Two qubits with antisymmetric exchange, and one mode with transverse coupling

With Pauli matrices X, Y, Z and an untruncated oscillator a, in units of a's quantum,
H = Z₁ + Z₂ + 0.5(X₁Z₂ − Z₁X₂) + a†a + 0.8(X₁ + X₂)(a + a†).
Bound the ground energy E from below, by sums of squares and by constraints on the ground state's moments.

Bounds are rounded outwards (lower ones down, upper ones up). Gaps and percentages come from the printed numbers, unless stated otherwise.

H is real. A Ritz state with up to 16 quanta gives E ≤ −3.13352, which is S ≈ 0.897 below the uncoupled level at −2.2361. Dropping the square A†A with A = 0.8(X₁ + X₂) + a leaves −1.28 + Z₁ + Z₂ − 1.28X₁X₂ + 0.5(X₁Z₂ − Z₁X₂), so E ≥ −3.8566, a gap of 0.81 S.

Any other squares A†A may be dropped too, if what remains acts on the qubits alone. Letting A combine a, a† and qubit operators of the same symmetry gives −3.2678, closing 81% of that gap. Further terms in A, the best pair first, with the runners-up in brackets:
X₁X₂a and X₁X₂a†: −3.1544, 97% closed (in their place, the pair with Z₁Z₂a would reach about −3.2075 and that with Y₁Y₂a −3.2138).

Pruned and rounded, such a certificate is H = R + Σ Qᵢⱼvᵢ†vⱼ, with Q positive semidefinite and given by its lower triangle:
v = (X₁, Z₁, X₂, Z₂, X₁Z₂, Z₁X₂, a, a†, X₁X₂a, X₁X₂a†),
Q = [0.647; −0.14, 0.032; 0.645, −0.14, 0.647; 0.14, −0.03, 0.14, 0.032; 0.28, −0.061, 0.28, 0.061, 0.124; 0.28, −0.061, 0.28, 0.061, 0.122, 0.124; 0.4, −0.087, 0.4, 0.087, 0.174, 0.174, 0.25; −0.4, 0.087, −0.4, −0.087, −0.174, −0.174, −0.248, 0.25; 0.4, −0.087, 0.4, 0.087, 0.174, 0.174, 0.248, −0.248, 0.25; 0.4, −0.087, 0.4, 0.087, 0.174, 0.174, 0.248, −0.248, 0.248, 0.25].
Expanding reproduces H's terms with oscillators, for example:
X₁a: 0.4 − 0.4 + 0.4 + 0.4 = 0.8
X₂a: 0.4 + 0.4 + 0.4 − 0.4 = 0.8
a†a: 0.25 + 0.25 + 0.25 + 0.25 = 1
iY₁a: 0.174 − 0.174 = 0
Z₁a: −0.087 + 0.087 = 0
iY₂a: 0.174 − 0.174 = 0
Z₂a: 0.087 − 0.087 = 0
iX₁Y₂a: 0.087 − 0.087 = 0
X₁Z₂a: 0.174 − 0.174 = 0
iY₁X₂a: −0.087 + 0.087 = 0
What remains is R = −2.106 − 0.122(X₁ − X₂) + 0.44(Z₁ + Z₂) − 0.794X₁X₂ + 0.22(X₁Z₂ − Z₁X₂) − 0.244Y₁Y₂ + 0.06Z₁Z₂, whose lowest eigenvalue gives E ≥ −3.206. This short version closes 90% of the first gap.

Allowing every A that is linear in the oscillator is the same as minimizing ⟨H⟩ over moments of degree 2 with all ⟨A†A⟩ ≥ 0, and gives −3.1494. An eigenstate also has ⟨[H, O]⟩ = 0, which that optimum violates. Of the most violated cases, these four gain most, with shares from unrounded bounds:
[H, Z₁X₂a] = −0.8Z₁ − 0.8iY₁X₂ − Z₁X₂a + 2iZ₁Y₂a − 1.6i(Y₁X₂a² + Y₁X₂a†a) has the mean −0.27. Imposed alone, it closes 24% of what is left.
[H, X₁Z₂a] = −0.8Z₂ − 0.8iX₁Y₂ − X₁Z₂a + 2iY₁Z₂a − 1.6i(X₁Y₂a² + X₁Y₂a†a) has the mean −0.27. Imposed alone, it closes 24% of what is left.
[H, X₁X₂a²] = −1.6(X₁a + X₂a) − i(Y₁a² − Y₂a²) − 2X₁X₂a² + 2i(X₁Y₂a² + Y₁X₂a²) has the mean 0.58. Imposed alone, it closes 15% of what is left.
[H, X₁a²] = −1.6a − 1.6X₁X₂a − 2X₁a² + 2iY₁a² − iY₁X₂a² has the mean −0.23. Imposed alone, it closes 5.6% of what is left.
A ground state has ⟨O†[H, O]⟩ ≥ 0 as well, since O cannot lower its energy. One case limits the fourth moment:
O = a²: ⟨1.6(X₁a†²a + X₂a†²a) + 2a†²a²⟩ ≤ 0.

In the table O runs over the products whose commutator fits the degree, and ⟨Oᵢ†[H, Oⱼ]⟩ is a positive matrix. A row keeps the bound from a subset of its constraints if that came out higher.
constraints | moments | lower bound | gap/S | time
degree 2: squares | 51 | −3.1494 | 0.018 | 10 ms
and [H, O] | 51 | −3.1373 | 0.0042 | 10 ms
and O†[H, O] | 51 | −3.1354 | 0.0021 | 40 ms
degree 4: squares alone | 125 | −3.1494 | 0.018 | 70 ms
and O†[H, O] for O = a² | 125 | −3.1416 | 0.0090 | 30 ms
and [H, O] | 125 | −3.1347 | 0.0013 | 40 ms
and O†[H, O] | 125 | −3.1347* | 0.0013 | 0.2 s
*Proved, but the solver was too inaccurate to tell whether these constraints give more.
Squares of degree 4 alone gain nothing, as their quartic terms cannot cancel. The solver's residuals are bounded with the ground state's ‖aᵏψ‖ ≤ 1.6ᵏ, which follows from taking those powers for O. Maximizing ⟨H⟩ under the last row's constraints gives E ≤ −3.1296 with no trial state.

With ⟨H⟩ held below the Ritz bound, the sixth row encloses these moments of the equal mixture of ground states:
moment | first row's optimum (uncertified) | proved
⟨Z₁⟩ | −0.470 | [−0.53, −0.42]
⟨Z₂⟩ | −0.470 | [−0.53, −0.42]
⟨X₁Z₂⟩ | −0.235 | [−0.34, −0.14]
⟨Z₁X₂⟩ | 0.235 | [0.14, 0.34]
⟨X₁a⟩ | −1.165 | [−1.16, −1.08]
⟨X₂a⟩ | −1.165 | [−1.16, −1.08]
⟨a²⟩ | 1.864 | [1.75, 1.82]
⟨a†a⟩ | 1.754 | [1.58, 1.68]